Consistent marginals for the spin-2 XXZ chain with a field along x

Each site n ∈ ℤ has a spin Sₙ of length 2 (ħ = 1), and

H = Σₙ [SˣₙSˣₙ₊₁ + SʸₙSʸₙ₊₁ + 0.5 SᶻₙSᶻₙ₊₁ − 4 Sˣₙ].

Bound the ground-state energy per site, e, by requiring a cluster's density matrix to look translation invariant.

Gaps and percentages come from the printed, rounded numbers, unless stated otherwise.

On S₁S₂S₃, sharing each term equally among its copies gives

K = (1/2) (Sˣ₁Sˣ₂ + Sʸ₁Sʸ₂ + Sˣ₂Sˣ₃ + Sʸ₂Sʸ₃) + (1/4) (Sᶻ₁Sᶻ₂ + Sᶻ₂Sᶻ₃) − (4/3) (Sˣ₁ + Sˣ₂ + Sˣ₃),

whose translates add up to H. The lowest of the 125 levels of K is −7.2557. So e ≥ −7.256 (bounds are verified and rounded outwards). Averaged over translations, the true state has the same reduced density matrix (marginal) on S₁S₂ and S₂S₃, and minimizing ⟨K⟩ under that condition raises the bound to −6.173. To see what matters, each row below requires one more operator to have the same mean on all its copies in the cluster. Each was picked for its gain and simplicity, from up to 13 tried at that step.

operator | copies' means in the previous optimal density matrix | e ≥ | part of the full gain so far | lost if only this row is dropped (from unrounded values)
Sˣₙ | 1.79, −1.46, 1.79 | −6.225 | 95% | 78%
(Sˣₙ)² | 1.612, 1.684, 1.612 | −6.222 | 95% | 3%
(Sᶻₙ)² | 1.08, 1.23, 1.08 | −6.193 | 98% | 3%

The multipliers of these conditions add terms that cancel between translates. Rounded, they give the certificate

K′ = 0.5 (Sˣ₁Sˣ₂ + Sʸ₁Sʸ₂) + 0.5 (Sˣ₂Sˣ₃ + Sʸ₂Sʸ₃) + 0.25 Sᶻ₁Sᶻ₂ + 0.25 Sᶻ₂Sᶻ₃ − 0.8 Sˣ₁ − 2.4 Sˣ₂ − 0.8 Sˣ₃ − 0.2 (Sˣ₁)² + 0.4 (Sˣ₂)² − 0.2 (Sˣ₃)² − 0.1 (Sᶻ₁)² + 0.2 (Sᶻ₂)² − 0.1 (Sᶻ₃)².

The lowest of the 125 levels of K′ is −6.2466. So e ≥ −6.247. The last row's −6.193 uses the multipliers before rounding, and the full −6.173 uses all the conditions, in separate certificates.

Matrix-product states of bond dimension χ give e ≤ −5.99999 (χ = 2), −6.147 (χ = 4) and −6.151 (χ = 8 to 32). The best product state found has −6.000, so the correlation energy is about 0.151. The table's three lower bounds impose no condition, equal means for the terms of H, and equal marginals. The gap from the third to −6.151 is given relative to the correlation energy.

cluster | states | no condition | terms of H | marginals | gap | time
S₁S₂ | 25 | −6.405 | −6.405 | −6.405 | 168% | 0.02 s
S₁S₂S₃ | 125 | −7.256 | −6.225 | −6.173 | 15% | 0.3 s

Hence −6.173 ≤ e ≤ −6.151. The lower bound comes from the marginals on S₁S₂S₃, by a separate certificate that is not printed. On S₁S₂S₃, operators outside H close 70% of the gap left at −6.225.

uncertified mean | optimum on 3 spins | trial state
SˣₙSˣₙ₊₁ + SʸₙSʸₙ₊₁ | −2.209 | −2.298
SᶻₙSᶻₙ₊₁ | −0.450 | −0.314
Sˣₙ | 0.935 | 0.924
(Sˣₙ)² | 1.683 | 1.685
(Sᶻₙ)² | 1.165 | 1.079

The optimum has entropy under 0.01 bits on S₁S₂S₃ but 1.34 on S₁S₂, a drop that no translation-invariant state can have.

With coefficient g on O = Sˣₙ, equal marginals within S₁S₂S₃ and freshly optimized trial states with χ ≤ 16 give:

g | e ≥ | e ≤ | product state | gap | ⟨O⟩ at the optimum | in the trial state
−1 | −4.667 | −4.501 | −4.125 | 44% | 0.088 | 0.193
−2 | −4.869 | −4.808 | −4.500 | 20% | 0.363 | 0.425
−4 | −6.173 | −6.151 | −6.000 | 15% | 0.935 | 0.924
−6 | −8.550 | −8.524 | −8.500 | 108% | 1.495 | 1.455
−8 | −12.059 | −12.042 | −12.000 | 40% | 1.968 | 1.978